Band minimum with Raman-type spin–orbit coupling, in a hexagonal lattice with plane group p31m

A spin-½ particle in the infinite plane has H = p² + 0.5 p₁σy + 0.05 σz + V, where p₁ and p₂ are the components of −i∇ along ∇x and across it (on the side of ∇y), and

V = −0.5 C₁ + 0.2 C₂ + 0.2 C₃
C₁ = cos x + cos y + cos(x − y)
C₂ = sin(2x − y) − sin(x − 2y) − sin(x + y)
C₃ = cos 2x + cos 2y + cos(2x − 2y)

The coordinates are the phases bᵢ·r of the cell's reciprocal basis, so ∇² = ∂x² + ∂x∂y + ∂y², with energies in units of ħ²b₁²/2m. Reciprocal vectors G = (h, j) have integer entries, and |G|² = h² + hj + j². Bound its least energy E₁ over all Bloch vectors. Γ is the point k = 0.

Bounds are rounded outwards (lower ones down, upper ones up), and squared distances are rounded up. Percentages come from the printed numbers.

Term by term V ≥ −(0.5×3 + 0.2×3 + 0.2×3) = −2.7, and subdividing the cell proves V ≥ v = −1.2. First bound E₀, the least energy of p² + V, whose eigenfunction is positive and so fully symmetric.

function | t = p² | mean square
f₁ = 1 | 0 | 1
f₂ = cos x + cos y + cos(x − y) | 1 | 3/2
f₃ = cos(2x − y) + cos(x − 2y) + cos(x + y) | 3 | 3/2
f₄ = sin(2x − y) − sin(x − 2y) − sin(x + y) | 3 | 3/2
f₅ = cos 2x + cos 2y + cos(2x − 2y) | 4 | 3/2
f₆ = cos(3x − 2y) + cos(3x − y) + cos(2x − 3y) + cos(2x + y) + cos(x − 3y) + cos(x + 2y) | 7 | 3
f₇ = sin(3x − 2y) + sin(3x − y) − sin(2x − 3y) − sin(2x + y) − sin(x − 3y) − sin(x + 2y) | 7 | 3
f₈ = cos 3x + cos 3y + cos(3x − 3y) | 9 | 3/2

C₁f₁ = f₂
C₂f₁ = f₄
C₃f₁ = f₅
Vf₁ = −0.5 f₂ + 0.2 f₄ + 0.2 f₅
C₁f₂ = (3/2) f₁ + f₂ + f₃ + (1/2) f₅
C₂f₂ = (1/2) f₇
C₃f₂ = (1/2) f₂ + f₃ + (1/2) f₆ + (1/2) f₈
Vf₂ = −0.75 f₁ − 0.4 f₂ − 0.3 f₃ − 0.25 f₅ + 0.1 f₆ + 0.1 f₇ + 0.1 f₈

Orthogonal to f₁ and f₂, p² + V ≥ t + v ≥ 3 − 1.2 = 1.8. So E = −0.417 is a lower bound if the Schur complement of p² + V − E on f₁ and f₂ is nonnegative. Each other function lowers that by at most the product of its couplings over t + v − E, which leaves [[a, b], [b, c]], with
a = 0.417 − 0.06/2.217 − 0.06/3.217 ≥ 0.3712
c = 1.5255 − 0.135/2.217 − 0.09375/3.217 − 0.06/6.217 − 0.015/8.217 ≥ 1.4239
|b| = |−0.75 + 0.075/3.217| ≤ 0.7267
As a > 0 and ac ≥ b², E₀ ≥ −0.417. From above, f₁ + u f₂ has energy (−1.5 u + 0.9 u²)/(1 + 1.5 u²), and u = 0.51 gives E₀ ≤ −0.381. More functions give −0.40413 ≤ E₀ ≤ −0.40412.

Without V the least energy is min [p² − √(0.25 p² + 0.0025)] = −0.0725, so E₁ ≥ −1.2725. Multiplying the minimizing spinor plane wave by that eigenfunction gives E₁ ≤ E₀ − 0.0725 ≤ −0.4766. Completing squares, H = (p₁ + 0.25σy)² + p₂² − 0.0625 + 0.05σz + V. A gauge field, even a matrix one, can't bring the kinetic energy below that of the spinor's modulus, so this diamagnetic inequality gives E₁ ≥ E₀ − 0.0625 − 0.05 ≥ −0.5167. Or give a share s of p² to the spin terms and the rest to V, and add the two parts' least energies. These rows include the best of s = 0.1, 0.2, …, 0.9:

s | spin part ≥ | lattice part ≥ | E₁ ≥
0.2 | −0.3145 | −0.4710 | −0.7855
0.4 | −0.1603 | −0.5547 | −0.7150
0.6 | −0.1102 | −0.6595 | −0.7697

V's symmetries that keep the two axes, with the spin turned to match and time reversed for each reflection, leave 1/2 of the zone, a polygon with corners M = (1/2, 0), M′ = (−1/2, 0), K = (1/3, 1/3), K′ = (−1/3, 2/3) and K′′ = (−2/3, 1/3). Keep 146 spinor waves, and use H ≥ p² − 0.5 |p| − 1.25 on the rest, with |p| ≥ |G| − max |k|, in a Schur complement at energy 0.4, to get a lower matrix. Cut the domain into cells, and let μ be the lower matrix's least eigenvalue at k, which is at most the lowest band there. For any point c, μ − |k − c|² is concave in k, so its least value at the corners bounds the whole cell. With rounded entries, eight triangles give E₁ ≥ −0.5667:

corners | μ there | c | squared distance to c | least difference
(−1/12, 1/6), M′, K′′ | −0.4858, −0.4859, −0.4698 | (−0.33, 0.13) | 0.0713, 0.0679, 0.0863 | −0.5571
(−1/12, 1/6), K′, K′′ | −0.4858, −0.4698, −0.4698 | (−0.4, 0.4) | 0.0809, 0.0934, 0.0934 | −0.5667
(0, 0), M′, (−1/12, 1/6) | −0.4917, −0.4859, −0.4858 | (−0.27, 0.06) | 0.0603, 0.0703, 0.0662 | −0.5562
(1/12, 1/3), K′, (−1/12, 1/6) | −0.4729, −0.4698, −0.4858 | (−0.17, 0.4) | 0.0518, 0.0543, 0.0418 | −0.5276
(1/12, 1/3), K, K′ | −0.4729, −0.4698, −0.4698 | (0, 0.5) | 0.0209, 0.0834, 0.0834 | −0.5532
M, (0, 0), (−1/12, 1/6) | −0.4859, −0.4917, −0.4858 | (0.21, 0.06) | 0.0703, 0.0603, 0.0662 | −0.5562
M, (1/12, 1/3), (−1/12, 1/6) | −0.4859, −0.4729, −0.4858 | (0.21, 0.08) | 0.0673, 0.0482, 0.0682 | −0.5540
M, K, (1/12, 1/3) | −0.4859, −0.4698, −0.4729 | (0.31, 0.15) | 0.0301, 0.0385, 0.0435 | −0.5164

Ritz's value at about (−0.197, 0), found by the bisection below, gives E₁ ≤ −0.493409. The slack is the distance to the best upper bound, as a share of E₀ − E₁ ≈ 0.0893. Now bisect the worst cell repeatedly, each half keeping its parent's bound if that is better. Here the corner values and distances aren't rounded.

method | E₁ ≥ | slack | time
diamagnetic | −0.5167 | 26% | –
sharing, s = 0.4 | −0.7150 | 248% | –
three triangles | −0.7494 | 287% | 55 ms
eight triangles | −0.5641 | 79% | 0.2 s
30 triangles | −0.5080 | 16% | 0.95 s
120 triangles | −0.49371 | 0.34% | 3.7 s
500 triangles | −0.493411 | 0.0022% | 15 s

So −0.493411 ≤ E₁ ≤ −0.493409. At Γ the band is at least −0.4917, so the minimum isn't there. The spin terms gain between 1.23 and 1.24 times what they do without V. At other couplings:

spin–orbit terms times | E₀ − E₁ | without V | a near-best k
0.5 | [0.0588, 0.0589] | 0.0500 | (0, 0)
1 | [0.0892, 0.0893] | 0.0725 | (−0.20, 0)
1.5 | [0.1670, 0.1671] | 0.1451 | (0.50, 0)